A few dressed operators in place of all of T1 and T2: 11 electrons in 8 orbitals of the methylperoxyl radical with its C–O2–O3 angle at 85°

The methylperoxyl radical (CH₃O₂, SMILES CO[O], with its heavy atoms numbered from the left), with its C–O2–O3 angle set to 85°. Its heavy atoms lie in the xy plane. Bond lengths in Å: C–O2 1.41; C–H6 1.10. We keep 11 electrons in 8 localized ROHF/6-31G* orbitals of the doublet, and freeze the other 14. Filled in the mean field: 1 = σ(C–O2), 2 = s(O3), 3 = σ(C–H6), 4 = p(O3), 5 = sp(O2). Half filled: 6 = pz(O3). Empty: 7 = σ*(C–O2), 8 = σ*(C–H6).

H = Σ h_pq E_pq + ½ Σ (pq|rs)(E_pq E_rs − δ_qr E_ps), where E_pq = a_p†a_q + b_p†b_q, and a and b annihilate up and down electrons. Our bounds are for this finite model, defined by these rounded integrals, with h_pq = h_qp, (pq|rs) = (qp|rs) = (rs|pq) and all others zero. Repulsion integrals under 10 were replaced by their mean field. All energies are in millihartree.
h11 = −5475, h22 = −5730, h33 = −4022, h44 = −5364, h55 = −5115, h66 = −5299, h77 = −4104, h88 = −3109, h12 = −5, h13 = −134, h14 = 113, h15 = −266, h17 = 406, h18 = −24, h23 = −55, h24 = 118, h25 = 33, h26 = −25, h27 = 72, h34 = 59, h35 = 26, h36 = −2, h37 = −223, h38 = −334, h45 = −64, h48 = −53, h57 = 107, h58 = 1, h68 = −73, h78 = −155
(11|11) = 848, (11|22) = 318, (11|33) = 383, (11|44) = 353, (11|55) = 593, (11|66) = 386, (11|77) = 681, (11|88) = 392, (22|22) = 848, (22|33) = 260, (22|44) = 762, (22|55) = 300, (22|66) = 723, (22|77) = 295, (22|88) = 252, (33|33) = 708, (33|44) = 277, (33|55) = 252, (33|66) = 268, (33|77) = 445, (33|88) = 640, (44|44) = 811, (44|55) = 331, (44|66) = 693, (44|77) = 325, (44|88) = 268, (55|55) = 903, (55|66) = 383, (55|77) = 498, (55|88) = 260, (66|66) = 734, (66|77) = 343, (66|88) = 263, (77|77) = 644, (77|88) = 449, (88|88) = 630
(15|15) = 34, (17|17) = 171, (18|18) = 11, (24|24) = 142, (26|26) = 131, (37|37) = 27, (38|38) = 157, (46|46) = 37, (56|56) = 17, (57|57) = 38, (78|78) = 26
(11|12) = −21, (11|13) = 15, (11|15) = 41, (11|17) = −106, (11|24) = −23, (11|37) = 38, (11|38) = 88, (11|57) = −54, (11|78) = 18, (22|17) = −19, (22|23) = 11, (22|27) = −22, (22|37) = 17, (22|38) = 13, (22|48) = 14, (22|68) = 15, (22|78) = 10, (33|13) = 12, (33|17) = 83, (33|18) = 22, (33|23) = −14, (33|24) = −36, (33|26) = 12, (33|35) = −10, (33|57) = −34, (33|58) = −13, (33|68) = −12, (33|78) = 13, (44|13) = 10, (44|15) = −12, (44|17) = −22, (44|23) = 10, (44|25) = −11, (44|27) = −17, (44|37) = 21, (44|38) = 20, (44|48) = 13, (44|68) = 14, (44|78) = 13, (55|17) = −175, (55|18) = −10, (55|37) = 25, (55|38) = 37, (55|57) = 44, (55|58) = 25, (55|68) = 19, (55|78) = 14, (66|17) = −46, (66|27) = −16, (66|37) = 20, (66|38) = 19, (66|48) = 11, (66|68) = 17, (66|78) = 12, (77|12) = −14, (77|13) = 12, (77|15) = 13, (77|17) = −10, (77|24) = −25, (77|37) = 23, (77|38) = 109, (77|57) = −44, (88|17) = 82, (88|18) = 16, (88|23) = −12, (88|24) = −32, (88|26) = 10, (88|38) = −10, (88|57) = −35, (88|58) = −10, (88|68) = −12
(13|37) = 14, (13|78) = 12, (15|17) = −26, (15|57) = −27, (17|24) = −11, (17|38) = 35, (17|57) = −13, (17|68) = −12, (18|37) = 12, (18|78) = 14, (37|78) = 22, (38|57) = −13

Can we bound the energy E of the lowest doublet to within 0.2 with a few well-chosen sums of cubic operators? The variational 2-RDM (two-electron reduced density matrix) lower bound, or bootstrap, is a semidefinite program. Its unknowns are the one- and two-body moments (expectation values), and it minimizes ⟨H⟩ under conditions that the true state meets. The moments that it finds, the minimizer, need not be those of any state. They can be taken real, and averaged over spin rotations. For an open shell, averaging over rotations makes the program smaller but the bound weaker. We start with the sum rules ⟨N⟩ = 11, ⟨E_pq N⟩ = 11⟨E_pq⟩ and ⟨S²⟩ = ¾, and with ⟨O†O⟩ ≥ 0 for every O that removes two electrons (the P condition), adds two (Q) or moves one (G). The three-index conditions T1 and T2 are large, so we impose them only on a few chosen operators, such as eigenvectors of their matrices at the current minimizer. Each can give a separate inequality, or a row of a small matrix, which covers their combinations too. At each step we try further conditions, shortlist them by their results, and from that list keep the cheapest that meets the target, or else the cheapest that gains at least half as much as the best.

For orbital 1, say, α1 = a1†a1, β1 = b1†b1, α1′ = 1 − α1, n1 = E11, m1 = 2 − n1, q1 = n1 − 1, S1 is its spin, and s1 and d1 project on single and double occupation. A configuration lists the number of electrons in each orbital. The upper bound comes from a trial state, here the lowest doublet eigenvector, at −32941.139. Its main configurations, with their weights rounded down, are 22222100 98.1%, 22022102 0.80%, 02222120 0.76%, 12122111 0.08%, 12221120 0.07%, 22220120 0.03%. Numbers are computed in floating point unless they are called proved. Proved bounds are rounded outwards. Unproved energies and gains can be off by 1 in their last digit, as we round them so that they add up. Working uses the printed numbers, an expectation value given without working uses the unrounded moments, and a 0 may be a small number rounded.

Step 1. P, Q and G give −32942.820, which leaves a gap of 1.681. We show a few of the moments, rounded, in units of 10⁻⁴. We mostly pick ones that differ a lot from the trial state's, or that a test below depends on.
moment | meaning | trial state | minimizer
q6 | excess electrons in pz(O3) | 0 | 43
m1m3 | holes in σ(C–O2) times holes in σ(C–H6) | 12 | 76
m3n8 | holes in σ(C–H6) times electrons in σ*(C–H6) | 337 | 362
S3·S6 | spin correlation of σ(C–H6) and pz(O3) | 0 | 34
S6·S8 | spin correlation of pz(O3) and σ*(C–H6) | 0 | −83
E71² | a pair from σ(C–O2) to σ*(C–O2) | −1748 | −1802
E83² | a pair from σ(C–H6) to σ*(C–H6) | −1795 | −1845
Against the trial state, the minimizer changes the terms of H that move no electrons by +2.60. Among the others, it saves most on moving a pair from σ(C–O2) to σ*(C–O2) (−0.93), then a pair from σ(C–H6) to σ*(C–H6) (−0.78), then a pair from σ(C–H6) to σ*(C–O2) (−0.56).

Erdahl's T1 condition is ⟨O†O + OO†⟩ ≥ 0 for any sum O of products of three annihilators. The three-body terms cancel. T2 is like T1, but for products of a creator followed by two annihilators.
We count one eigenvector for each spin multiplet, and mark the quartets with a star. T1's lowest eigenvalues are −52, −36, −19*, −19, −14, −13, −11, −11*, −9.0. T2's lowest eigenvalues are −52*, −51, −46, −41, −40, −38, −37, −34, −32. The lowest eigenvector of T1 begins 0.79 b8b6a3 − 0.51 b8a6b3 − 0.28 a8b6b3 + 0.08 b7b6a1 − 0.05 a7b6b1. These terms carry 97% of its weight, and on their own give ⟨O†O + OO†⟩ = −49.

To find the numbered tests, we scan thousands of simple three-index inequalities at the minimizer, and pick a few that it breaks, favouring short ones with a large estimated gain.

(1) This tests a diagonal element of T2 on σ(C–O2), σ(C–H6) and σ*(C–H6), with u = a1†a3a8, writing (u,v) for ⟨u†v + vu†⟩.
(u,u) = ⟨α1′α3α8 + α1α3′α8′⟩ = ⟨½ m3 − ¼ m1m3 + ¼ m1n8 − ¼ m3n8 − ⅓ S1·S3 − ⅓ S1·S8 + ⅓ S3·S8⟩ = ½(189) − ¼(76) + ¼(39) − ¼(362) − ⅓(−4) − ⅓(5) + ⅓(−5) = −7.25, which is impossible. The trial state gives 4. Mixing in 7.25/11.25 ≈ 64% of the trial state would repair it, so alone it can close at most that much of the gap.

T2′ extends T2 by letting each of its two squares add its own single annihilators, on any of the same orbitals, to O. Three sets in braces give the orbitals for each of O's three factors. Eigenvectors halfway to the trial state are taken at the mean of its moments and the minimizer's.
A condition's cost is its number of Lagrange multipliers: one for an equation or inequality, and r(r + 1)/2 for each spin block with r rows, which makes 6304 for P, Q and G. Its gain is the rise in the bound when we add it and solve again.
To search for good orbitals for a type of condition, we estimate the gains of many choices, solve with up to three of the most promising, and list the best. Other candidates may just take the orbitals of a numbered test. In all we solve with 12 conditions, and list 11.
condition | cost | gain
lowest T2 eigenvector | 1 | 0.026
(1) alone | 1 | 0.101
7 lowest T1 eigenvectors as separate inequalities | 7 | 0.376
7 lowest T2 eigenvectors as separate inequalities | 7 | 0.112
7 lowest T1 eigenvectors halfway to the trial state as one matrix | 18 | 0.541
7 lowest T1 eigenvectors as one matrix | 22 | 0.467
7 lowest T2 eigenvectors as one matrix | 22 | 0.162
14 lowest T1 eigenvectors as one matrix | 81 | 0.694
14 lowest T2 eigenvectors as one matrix | 92 | 0.562
T1 on {1,3}{7,8}{1,3,7,8} | 146 | 0.722
T2′ on the commutators [H, a_p] | 300 | 0.000
We keep the 7 lowest T1 eigenvectors as separate inequalities, and the gap falls to 1.305.

Step 2.
moment | meaning | trial state | minimizer
q6 | excess electrons in pz(O3) | 0 | 148
s6 | pz(O3) singly occupied | 9999 | 9851
m3n7 | holes in σ(C–H6) times electrons in σ*(C–O2) | 21 | 72
E41 | an electron from σ(C–O2) to p(O3) | −14 | −44
E13E87 | electrons from σ(C–H6) to σ(C–O2) and from σ*(C–O2) to σ*(C–H6) | −95 | −121

T1's lowest eigenvalues are −29, −23, −18, −16, −13, −12, −12, −10, −9.7*. T2's lowest eigenvalues are −38, −37, −33, −30, −30, −28, −26, −26, −25. The lowest eigenvector of T2 begins 0.31 a7†b7a7 + 0.27 b7†b7b1 + 0.24 a7†a7b1 − 0.19 a1†b7a1 + 0.17 a3†b7a1. These terms carry 29% of its weight, and on their own give ⟨O†O + OO†⟩ = 382, so the small terms are what makes it negative.

(2) This tests the amplitude for moving two electrons from σ(C–H6) and σ*(C–O2) to σ(C–O2) and σ*(C–H6) with the T1 operators u = a3b7a8, v = a3a7b8 and w = a1a8b8.
(u,u) = ⟨α3β7α8 + α3′β7′α8′⟩ = ⟨½ m3 − ¼ m3n7 − ¼ m3n8 + ¼ n7n8 − ⅓ S3·S7 + ⅓ S3·S8 − ⅓ S7·S8⟩ = ½(186) − ¼(72) − ¼(356) + ¼(51) − ⅓(3) + ⅓(−5) − ⅓(−6) ≈ −1.9, which is already impossible
(v,v) = ⟨α3α7β8 + α3′α7′β8′⟩ = ⟨½ m3 − ¼ m3n7 − ¼ m3n8 + ¼ n7n8 + ⅓ S3·S7 − ⅓ S3·S8 − ⅓ S7·S8⟩ = ½(186) − ¼(72) − ¼(356) + ¼(51) + ⅓(3) − ⅓(−5) − ⅓(−6) ≈ 3.4
(w,w) = ⟨α1α8β8 + α1′α8′β8′⟩ = ⟨½ m1 + d8 − ½ m1n8⟩ = ½(188) + 86 − ½(45) = 157.5
(u,v) = ⟨−a7†b8†b7a8⟩ = ⟨⅔ S7·S8⟩ = ⅔(−6) = −4
(u,w) = ⟨−a1†b8†b7a3⟩ = ⟨−⅓ E13E87 − ⅙ E83E17⟩ = −⅓(−121) − ⅙(96) ≈ 24.3
(v,w) = ⟨a1†a8†a7a3⟩ = ⟨⅙ E13E87 − ⅙ E83E17⟩ = ⅙(−121) − ⅙(96) ≈ −36
For O = 3u − 2v − w, (O,O) = 9(−1.9) + 4(3.4) + 157.5 − 12(−4) − 6(24.3) + 4(−36) ≈ −88, which is impossible. The trial state gives 26.6.

We solve with 11 conditions, and list 10.
condition | cost | gain
(2) with any coefficients | 6 | 0.100
7 lowest T1 eigenvectors as separate inequalities | 7 | 0.086
7 lowest T2 eigenvectors as separate inequalities | 7 | 0.073
14 lowest T1 eigenvectors as separate inequalities | 14 | 0.112
14 lowest T2 eigenvectors as separate inequalities | 14 | 0.092
7 lowest T1 eigenvectors as one matrix | 28 | 0.147
7 lowest T2 eigenvectors as one matrix | 28 | 0.114
7 lowest T2 eigenvectors halfway to the trial state as one matrix | 28 | 0.198
T2 on {1,6,7}†{8}{3,8} | 51 | 0.128
7 lowest T1 eigenvectors in one matrix with those kept | 92 | 0.315
We keep the 7 lowest T2 eigenvectors halfway to the trial state as one matrix, and the gap falls to 1.107.

Step 3.
moment | meaning | trial state | minimizer
d7 | σ*(C–O2) doubly occupied | 92 | 96
q6 | excess electrons in pz(O3) | 0 | 226
s6 | pz(O3) singly occupied | 9999 | 9773
E41 | an electron from σ(C–O2) to p(O3) | −14 | −60
E13E87 | electrons from σ(C–H6) to σ(C–O2) and from σ*(C–O2) to σ*(C–H6) | −95 | −120

T1's lowest eigenvalues are −35, −24, −15, −11, −10, −9.1, −9.0, −7.9*, −6.8. T2's lowest eigenvalues are −40, −32, −31, −28, −24, −22, −19, −18, −17*. The lowest eigenvector of T2 begins 0.53 a3†a6b3 − 0.32 a3†b6a3 + 0.26 a3†b6a1 − 0.23 a8†b8a6 − 0.21 b1†b6b3. These terms carry 55% of its weight, and on their own give ⟨O†O + OO†⟩ = 1006.

(3) This tests the amplitude for moving two electrons from σ(C–H6) and σ*(C–O2) to σ(C–O2) and σ*(C–H6) with the T2 operators u = b7†a1a7, v = b7†a3a8 and w = b8†a3a7.
(u,u) = ⟨α1α7β7′ + α1′α7′β7⟩ = ⟨½ n7 − d7 + ⅔ S1·S7⟩ = ½(202) − 96 + ⅔(−6) = 1
(v,v) = ⟨α3β7′α8 + α3′β7α8′⟩ = ⟨½ n8 + ¼ m3n7 − ¼ m3n8 − ¼ n7n8 + ⅓ S3·S7 + ⅓ S3·S8 + ⅓ S7·S8⟩ = ½(181) + ¼(64) − ¼(353) − ¼(48) + ⅓(4) + ⅓(−5) + ⅓(−5) = 4.25
(w,w) = ⟨α3α7β8′ + α3′α7′β8⟩ = ⟨½ n7 − ¼ m3n7 + ¼ m3n8 − ¼ n7n8 + ⅓ S3·S7 + ⅓ S3·S8 + ⅓ S7·S8⟩ = ½(202) − ¼(64) + ¼(353) − ¼(48) + ⅓(4) + ⅓(−5) + ⅓(−5) ≈ 159
(u,v) = ⟨a3†a8†a7a1⟩ = ⟨⅙ E31E87 − ⅙ E81E37⟩ = ⅙(−8) − ⅙(−6) ≈ −0.3
(u,w) = ⟨−a1†b8†b7a3⟩ = ⟨−⅓ E13E87 − ⅙ E83E17⟩ = −⅓(−120) − ⅙(94) ≈ 24.3
(v,w) = ⟨−a8†b8†b7a7⟩ = ⟨−½ E87²⟩ = −½(47) = −23.5
For O = 4u − 2v − w, (O,O) = 16(1) + 4(4.25) + 159 − 16(−0.3) − 8(24.3) + 4(−23.5) ≈ −92, which is impossible. The trial state gives 65. So alone it can close at most 92/157 ≈ 59% of the gap.

We solve with 11 conditions, and list 10.
condition | cost | gain
lowest T1 eigenvector | 1 | 0.007
(3) alone | 1 | 0.089
7 lowest T1 eigenvectors as separate inequalities | 7 | 0.099
7 lowest T2 eigenvectors as separate inequalities | 7 | 0.020
14 lowest T2 eigenvectors as separate inequalities | 14 | 0.085
7 lowest T1 eigenvectors as one matrix | 28 | 0.163
7 lowest T2 eigenvectors as one matrix | 28 | 0.041
7 lowest T1 eigenvectors in one matrix with those kept | 92 | 0.311
7 lowest T2 eigenvectors in one matrix with those kept | 105 | 0.100
T2 on {1,3,7}†{8}{1,3,8} | 141 | 0.135
We keep the 7 lowest T1 eigenvectors as one matrix, and the gap falls to 0.944.

Step 4.
moment | meaning | trial state | minimizer
q6 | excess electrons in pz(O3) | 0 | 204
s6 | pz(O3) singly occupied | 9999 | 9796
m1m3 | holes in σ(C–O2) times holes in σ(C–H6) | 12 | 49
m3n8 | holes in σ(C–H6) times electrons in σ*(C–H6) | 337 | 352
E41 | an electron from σ(C–O2) to p(O3) | −14 | −55
Against the trial state, the minimizer changes the terms of H that move no electrons by +3.22. Among the others, it saves most on moving an electron from σ(C–O2) to p(O3) (−0.91), then an electron from σ(C–O2) to sp(O2) (−0.47), then a pair from σ(C–H6) to σ*(C–H6) (−0.45).

T1's lowest eigenvalues are −17, −14, −14, −9.3, −8.3, −6.2, −5.8*, −5.1, −4.3. T2's lowest eigenvalues are −20, −19, −18, −16, −15, −15, −14, −13, −12. The lowest eigenvector of T2 begins 0.33 a1†a6b1 + 0.24 b6†b7b1 + 0.23 a8†a8b7 + 0.22 a6†b7a1 − 0.21 a1†b6a1. These terms carry 31% of its weight, and on their own give ⟨O†O + OO†⟩ = 441.

(4) This tests the amplitude for moving a pair from σ(C–O2) to σ(C–H6) with the T2 operators u = a1†a3a8, v = b1†b3a8 and w = b3†b1a8.
(u,u) = ⟨α1′α3α8 + α1α3′α8′⟩ = ⟨½ m3 − ¼ m1m3 + ¼ m1n8 − ¼ m3n8 − ⅓ S1·S3 − ⅓ S1·S8 + ⅓ S3·S8⟩ = ½(185) − ¼(49) + ¼(33) − ¼(352) − ⅓(−5) − ⅓(5) + ⅓(−5) ≈ −1.2, which is already impossible
(v,v) = ⟨β1′β3α8 + β1β3′α8′⟩ = ⟨½ m3 − ¼ m1m3 + ¼ m1n8 − ¼ m3n8 − ⅓ S1·S3 + ⅓ S1·S8 − ⅓ S3·S8⟩ = ½(185) − ¼(49) + ¼(33) − ¼(352) − ⅓(−5) + ⅓(5) − ⅓(−5) = 5.5
(w,w) = ⟨β1β3′α8 + β1′β3α8′⟩ = ⟨½ m1 − ¼ m1m3 − ¼ m1n8 + ¼ m3n8 − ⅓ S1·S3 − ⅓ S1·S8 + ⅓ S3·S8⟩ = ½(188) − ¼(49) − ¼(33) + ¼(352) − ⅓(−5) − ⅓(5) + ⅓(−5) ≈ 160
(u,v) = ⟨a1†b3†b1a3⟩ = ⟨−⅔ S1·S3⟩ = −⅔(−5) ≈ 3.3
(u,w) = ⟨a3†b3†b1a1⟩ = ⟨½ E31²⟩ = ½(43) = 21.5
(v,w) = 0
For O = 8u − 3v − w, (O,O) = 64(−1.2) + 9(5.5) + 160 − 48(3.3) − 16(21.5) + 6(0) ≈ −370, which is impossible. The trial state gives 116. So alone it can close at most 370/486 ≈ 76% of the gap.

We solve with 11 conditions, and list 10.
condition | cost | gain
(4) alone | 1 | 0.043
7 lowest T1 eigenvectors as separate inequalities | 7 | 0.128
7 lowest T2 eigenvectors as separate inequalities | 7 | 0.084
7 lowest T1 eigenvectors as one matrix | 22 | 0.166
7 lowest T1 eigenvectors halfway to the trial state as one matrix | 22 | 0.224
7 lowest T2 eigenvectors as one matrix | 28 | 0.168
14 lowest T2 eigenvectors as one matrix | 92 | 0.261
7 lowest T2 eigenvectors in one matrix with those kept | 105 | 0.200
T1 on {3,7}{1,3,8}{1,7,8} | 181 | 0.201
7 lowest T1 eigenvectors in one matrix with those kept | 193 | 0.276
We keep the 7 lowest T1 eigenvectors halfway to the trial state as one matrix, and the gap falls to 0.720.

Step 5. The unit is now 10⁻⁵.
moment | meaning | trial state | minimizer
q6 | excess electrons in pz(O3) | −1 | 1027
s6 | pz(O3) singly occupied | 99990 | 98972
m1m3 | holes in σ(C–O2) times holes in σ(C–H6) | 121 | 344
m3n8 | holes in σ(C–H6) times electrons in σ*(C–H6) | 3370 | 3496
E41 | an electron from σ(C–O2) to p(O3) | −142 | −341

T1's lowest eigenvalues are −170, −130, −93, −50, −44, −37, −35, −33*, −26. T2's lowest eigenvalues are −237, −183, −159, −148, −127, −111, −103, −101, −98*. The lowest eigenvector of T2 begins 0.70 a7†b7a6 − 0.36 a7†a7b6 + 0.35 b7†b7b6 − 0.25 a7†a8b7 − 0.13 b7†b8b7. These terms carry 82% of its weight, and on their own give ⟨O†O + OO†⟩ = −90.

(5) This tests the amplitude for moving an electron from σ(C–O2) to sp(O2) with the T2 operators u = E18a3 and v = E58a3.
(u,u) = ⟨m3 − ½ m1m3 + ½ m1n8 − ½ m3n8 − 2 S1·S8⟩ = 1824 − ½(344) + ½(341) − ½(3496) − 2(45) = −15.5, which is already impossible
(v,v) = ⟨m3 − ½ m3m5 − ½ m3n8 + ½ m5n8 − 2 S5·S8⟩ = 1824 − ½(129) − ½(3496) + ½(118) − 2(11) = 48.5
(u,v) = ⟨½ E51m3 + E81E58⟩ = ½(131) + (−4) = 61.5
For O = u − v, (O,O) = −15.5 + 48.5 − 2(61.5) = −90, which is impossible. The trial state gives 100. So alone it can close at most 90/190 ≈ 47% of the gap.

We solve with 11 conditions, and list 10.
condition | cost | gain
lowest T2 eigenvector | 1 | 0.010
(5) alone | 1 | 0.005
7 lowest T1 eigenvectors as separate inequalities | 7 | 0.043
7 lowest T2 eigenvectors as separate inequalities | 7 | 0.056
14 lowest T1 eigenvectors as separate inequalities | 14 | 0.062
7 lowest T1 eigenvectors as one matrix | 28 | 0.121
7 lowest T2 eigenvectors as one matrix | 28 | 0.070
T2 on {1,3,5}†{8}{1,3} | 99 | 0.018
7 lowest T2 eigenvectors in one matrix with those kept | 105 | 0.092
7 lowest T1 eigenvectors in one matrix with those kept | 354 | 0.249
We keep the 7 lowest T1 eigenvectors in one matrix with those kept, and the gap falls to 0.471.

Step 6. The unit is now 10⁻⁴.
moment | meaning | trial state | minimizer
d8 | σ*(C–H6) doubly occupied | 82 | 84
q6 | excess electrons in pz(O3) | 0 | 21
s6 | pz(O3) singly occupied | 9999 | 9979
E83² | a pair from σ(C–H6) to σ*(C–H6) | −1795 | −1812
E13E87 | electrons from σ(C–H6) to σ(C–O2) and from σ*(C–O2) to σ*(C–H6) | −95 | −104

T1's lowest eigenvalues are −2.4, −2.1, −1.9, −1.9, −1.6, −1.4, −1.3*, −1.2, −1.0. T2's lowest eigenvalues are −5.8, −5.5, −5.3, −5.1, −4.7, −4.2, −3.8, −3.8, −3.7. The lowest eigenvector of T2 begins 0.31 a1†a8b1 + 0.30 a8†b8a8 − 0.20 a1†b1a1 − 0.20 b7†b7b1 + 0.20 b6†b7b1. These terms carry 31% of its weight, and on their own give ⟨O†O + OO†⟩ = 408.

(6) This tests the amplitude for moving two electrons from σ(C–H6) and σ*(C–O2) to σ(C–O2) and σ*(C–H6) with the T2 operators u = b8†a3a8 and v = b7†a1a8.
(u,u) = ⟨α3α8β8′ + α3′α8′β8⟩ = ⟨½ n8 − d8 + ⅔ S3·S8⟩ = ½(178) − 84 + ⅔(−5) ≈ 1.7
(v,v) = ⟨α1β7′α8 + α1′β7α8′⟩ = ⟨½ n8 + ¼ m1n7 − ¼ m1n8 − ¼ n7n8 + ⅓ S1·S7 + ⅓ S1·S8 + ⅓ S7·S8⟩ = ½(178) + ¼(344) − ¼(18) − ¼(24) + ⅓(−6) + ⅓(3) + ⅓(−6) = 161.5
(u,v) = ⟨−a1†b8†b7a3⟩ = ⟨−⅓ E13E87 − ⅙ E83E17⟩ = −⅓(−104) − ⅙(91) = 19.5
For O = 9u − v, (O,O) = 81(1.7) + 161.5 − 18(19.5) ≈ −52, which is impossible. The trial state gives 33. So alone it can close at most 52/85 ≈ 61% of the gap.

We solve with 11 conditions, and list 10.
condition | cost | gain
(6) alone | 1 | 0.010
7 lowest T1 eigenvectors as separate inequalities | 7 | 0.027
7 lowest T2 eigenvectors as separate inequalities | 7 | 0.035
7 lowest T1 eigenvectors as one matrix | 22 | 0.044
7 lowest T1 eigenvectors halfway to the trial state as one matrix | 22 | 0.052
7 lowest T2 eigenvectors as one matrix | 28 | 0.043
7 lowest T2 eigenvectors halfway to the trial state as one matrix | 28 | 0.074
T2 on {7,8}†{8}{1,3} | 46 | 0.011
7 lowest T2 eigenvectors in one matrix with those kept | 105 | 0.056
7 lowest T1 eigenvectors in one matrix with those kept | 534 | 0.103
We keep the 7 lowest T1 eigenvectors halfway to the trial state as one matrix, and the gap falls to 0.419.

We stop here, at our limit of six steps.

These six additions cost 461, and fall short of the target. Leaving out each addition in turn would lose 0.000, 0.052, 0.000, 0.000, 0.269 and 0.052. For comparison, P, Q and G would leave 0.275 with all of T1 at a cost of 15792, or 0.012 with all of T2′ at a cost of 164856.

For the member of the multiplet with Sz = S, which S₊ annihilates, instead of the average over rotations, P, Q and G alone would cost 18200 and leave an energy gap of 1.377.

For the conditions that we kept, the Lagrange multipliers write H as a constant plus terms with nonnegative expectation values (a sum-of-squares certificate, too long to print). Rounding them and the trial state, checking in exact arithmetic and rounding the result outwards proves −32941.558 ≤ E ≤ −32941.139.
Evaluating the certificate in the trial state shows where the remaining gap is, rounded so as to add up: 0.049 in P, 0.065 in Q, 0.181 in G, 0.016 in step 2's addition, 0.096 in step 5's addition and 0.012 in step 6's addition. The other conditions have under 0.001 each.